Casimir bounds for Mn₆ as a singly bridged pair of triangles

All 6 sites are Mn³⁺ (s = 2). H = Σ J Sᵢ·Sⱼ over 7 bonds (model values, cm⁻¹):
J = 10 on 1–2, 1–3, 2–3, 4–5, 4–6, 5–6
J = 4 on 3–4
Bound E₀, the lowest of its 15,625 energies, by splitting H into solvable pieces.

Bounds are rounded outwards (lower ones down, upper ones up). Gaps, the slack and its shares come from the printed numbers.

If H is a sum of pieces, E₀ is at least the sum of their lowest eigenvalues. S(A) sums the spins on the sites A, so S(A)² = Σ s(s+1) + 2Σ Sᵢ·Sⱼ. Two such spins of sizes a and b, coupled to c (written a ⊗ b → c), have S(A)·S(B) = [c(c+1) − a(a+1) − b(b+1)]/2. Images are under the 8 symmetries generated by (5 6), (1 2) and (1 5)(2 6)(3 4).

Minimizing each bond, E₀ ≥ −6×10×2×(2 + 1) − 4×2×(2 + 1) = −384. That would need S₃·S(1,2,4) = −3×6 = −18, below its minimum −14.

A star is a site with some of its neighbours. A linear program shares the couplings among stars:
  2 S₃·S(1,2,4) ≥ −2×2×(6 + 1) = −28; likewise S₄·S(3,5,6)
  5 S₁·S(2,3) ≥ −5×2×(4 + 1) = −50; likewise S₂·S(1,3), S₅·S(4,6) and S₆·S(4,5)
  3 S₃·S(1,2) ≥ −3×2×(4 + 1) = −30; likewise S₄·S(5,6)
Pairs in several pieces get their full J: 2×5 = 10 on 1–2; 5 + 3 + 2 = 10 on 1–3; 2×2 = 4 on 3–4 (and pairs equivalent by symmetry). So E₀ ≥ −2×28 − 4×50 − 2×30 = −316. No weights do better: ⟨Sᵢ·Sⱼ⟩ = −5 on 1–2, 1–3, 2–3, 4–5, 4–6, 5–6; −4 on 3–4 obeys all such inequalities at this energy. But it makes S(1,2,3)² = 18 + 2×(−3×5) = −12, below its minimum 0.

Adding triangles:
  5 S(1,2,3)² ≥ 0; likewise S(4,5,6)²
  4 S₃·S₄ ≥ −4×2×(2 + 1) = −24
Subtract the squares' s(s+1) terms, 30×6 = 180. So E₀ ≥ −24 − 180 = −204.

S(A)², S(B)² and S(A)·S(B) commute, so mixed pieces are solvable too, bonded or not:
  2 S₃·S(1,2,4) + 0.5 S(1,2,4)² is least at 2 ⊗ 4 → 2: 2×(−10) + 0.5×20 = −10 [2 images]
  4 S(1,2,3)² ≥ 0; likewise S(4,5,6)²
  −S₃·S(5,6) + 0.5 S(5,6)² is least at 2 ⊗ 2 → 4: −4 + 0.5×6 = −1 [2 images]
Pairs in several pieces get their full J: 8 + 2×1 = 10 on 1–2; 8 + 2 = 10 on 1–3; 1 − 1 = 0 on 1–4; 2×2 = 4 on 3–4 (and pairs equivalent by symmetry). Subtract the squares' s(s+1) terms, 29×6 = 174. So E₀ ≥ −2×10 − 2×1 − 174 = −196.

Any state's mean energy bounds E₀ from above. A collinear state with 2, 4 down frustrates 1–3, 5–6 and gives −4×40 − 16 + 2×40 = −96. In a coupled state Sᵢ acts as gᵢS(A) (projection theorem), with g = 1 at first. Joining A to B adds the energy K times the product S(A)·S(B), where K = Σ J gᵢgⱼ over the bonds between them:
  S₅ with S₆, 2 ⊗ 2 → 2: product (6 − 6 − 6)/2 = −3, K = 10, energy −30; g scales by 1/2 and 1/2.
  S₄ with S(5,6), 2 ⊗ 2 → 0: product (0 − 6 − 6)/2 = −6, K = 2×10×(1/2) = 10, energy −60.
  S₂ with S₃, 2 ⊗ 2 → 2: product (6 − 6 − 6)/2 = −3, K = 10, energy −30; g scales by 1/2 and 1/2.
  S₁ with S(2,3), 2 ⊗ 2 → 0: product (0 − 6 − 6)/2 = −6, K = 2×10×(1/2) = 10, energy −60.
So E₀ ≤ −2×30 − 2×60 = −180, with S = 0.

method | certified E₀ | relative gap to −187.97
7 bonds | ≥ −384.00 | 104%
+ 12 stars | ≥ −316.00 | 68%
+ 2 triangles | ≥ −204.00 | 8.5%
6 pieces as above | ≥ −196.00 | 4.3%
SDP, ⟨O†O⟩ ≥ 0 for O linear in the spins (5 moments, <0.1 s) | ≥ −204.01 | 8.5%
SDP, O quadratic (33 moments, <0.1 s) | ≥ −189.12 | 0.61%
collinear | ≤ −96.00 | 49%
coupled | ≤ −180.00 | 4.2%
diagonalization (blocks ≤ 295, <0.1 s) | −187.98 to −187.97 | 0

Uncertified ⟨Sᵢ·Sⱼ⟩, averaged over images, in the ground state (coupled state in brackets): −3.00 (−3.00) on 1–2, −2.86 (−3.00) on 1–3, −3.35 (0.00) on 3–4. The last split's slack, −187.97 + 196 = 8.03, divides among its pieces by how far their means in that state (from unrounded correlations) exceed their minima:
piece | mean | minimum | share with images
4 S(1,2,3)² | 2.16 | 0 | 54%
2 S₃·S(1,2,4) + 0.5 S(1,2,4)² | −9.08 | −10 | 23%
−S₃·S(5,6) + 0.5 S(5,6)² | −0.08 | −1 | 23%

Diagonalization finds S = 0 for the ground state. It puts other total spins, led by 1, above −182.26, so at least 5.71 cm⁻¹ higher.